A strict-correlation bound on the ground state of three electrons hopping on 8 sites of a simple cubic lattice

A finite lattice model has three spin-polarized electrons, at most one per site. The sites are A (0,0,0), B (0,1,0), C (1,1,0), D (1,2,0), E (1,0,1), F (1,1,1), G (1,2,1), H (1,0,2). The softened Coulomb pair energy 500/√(r² + 9) is rounded to w = 158, 151, 144, 139, 134, 129, 121 at squared distances r² = 1, 2, 3, 4, 5, 6, 8. With n_i counting the particles on site i, the Hamiltonian is Ĥ = T + W, where W is the total repulsion and T hops with amplitude −t = −15 along the bonds AB, BC, CD, CF, DG, EF, EH, FG. E₀ is its lowest eigenvalue.

Bounds are rounded outwards (lower ones down, upper ones up). Gaps come from the printed numbers.

The pair energies are
    B   C   D   E   F   G   H
A 158 151 134 151 144 129 134
B     158 151 144 151 144 129
C         158 151 158 151 134
D             134 151 158 121
E                 158 139 158
F                     158 151
G                         134

Upper bounds. Without hopping, the best configuration (list of occupied sites) is ADH, with repulsion 134 + 134 + 121 = 389, so E₀ ≤ 389. A trial vector from diagonalizing 56 states gives E₀ ≤ 350.40, with ⟨n⟩ = A 0.53, B 0.40, C 0.15, D 0.49, E 0.20, F 0.08, G 0.35, H 0.78 (rounding makes them total 2.98). Gaps are relative to the 38.60 that hopping gains.

Lower bounds. For any potential u, Ĥ = (T + Σ u_i n_i) + (W − Σ u_i n_i). The first part describes free fermions, and is at least the sum of its lowest filled levels, which are rounded down here. The second is classical, and is at least its minimum over the 56 configurations.
1. Take u = 0. The filled levels sum to −34.55 − 19.55 − 15.00 = −69.10. The classical minimum is 389, at ADH. So E₀ ≥ 319.90 (gap 79%).
2. Take the mean field of the trial occupations, Σ_{j≠i} w_ij ⟨n_j⟩, rounded and shifted: u = (50, 80, 128, 51, 117, 146, 78, 0). The filled levels sum to −1.92 + 40.88 + 43.80 = 82.76. The classical minimum is 467 − 391 = 76, at CEF. So E₀ ≥ 158.76 (gap 496%).
3. Maximize over u, which is Kohn–Sham theory with the strictly correlated functional, and round: u = (2, 12, 24, 2, 20, 34, 10, 0). The filled levels sum to −19.42 − 9.89 − 8.55 = −37.86. The classical minimum is 389 − 4 = 385, at ADH (tied with AFG, AGH, BCH, BEG, BFH, BGH, CFH and CGH). So E₀ ≥ 347.14 (gap 8.4%).

Before u is rounded, mixtures of the free ground states and of the classical minima share one density, A 0.54, B 0.40, C 0.18, D 0.50, E 0.26, F 0.10, G 0.30, H 0.70 (uncertified; rounding makes them total 2.98). The determinant of the filled levels is itself a trial state, with energy at most 351.3. The gap of 3.26 has two sources: the trial vector lies 0.66 above step 3's sum of levels and 2.60 above its classical minimum. Eight of the vector's likeliest configurations are
configuration | repulsion W | Σu | W − Σu above its minimum | probability
ADH | 134 + 134 + 121 = 389 | 4 | 0 | 0.212
BDH | 151 + 129 + 121 = 401 | 14 | 2 | 0.150
AGH | 129 + 134 + 134 = 397 | 12 | 0 | 0.136
BGH | 144 + 129 + 134 = 407 | 22 | 0 | 0.108
ADE | 134 + 151 + 134 = 419 | 24 | 10 | 0.050
ACH | 151 + 134 + 134 = 419 | 26 | 8 | 0.042
AEG | 151 + 129 + 139 = 419 | 32 | 2 | 0.040
BDE | 151 + 144 + 134 = 429 | 34 | 10 | 0.036

Changing the hopping, with u optimized anew and each gap relative to that hopping's gain:
t | E₀ ≥, with u = 0 | E₀ ≥, best u | E₀ ≤ | gap
3 | 375.1 | 386.284 | 386.645 | 15%
10 | 342.9 | 366.42 | 368.59 | 11%
15 | 319.9 | 347.14 | 350.40 | 8.4%
30 | 250.8 | 282.80 | 287.41 | 4.5%
100 | −71.6 | −35.62 | −30.23 | 1.3%
300 | −992.7 | −955.57 | −949.97 | 0.42%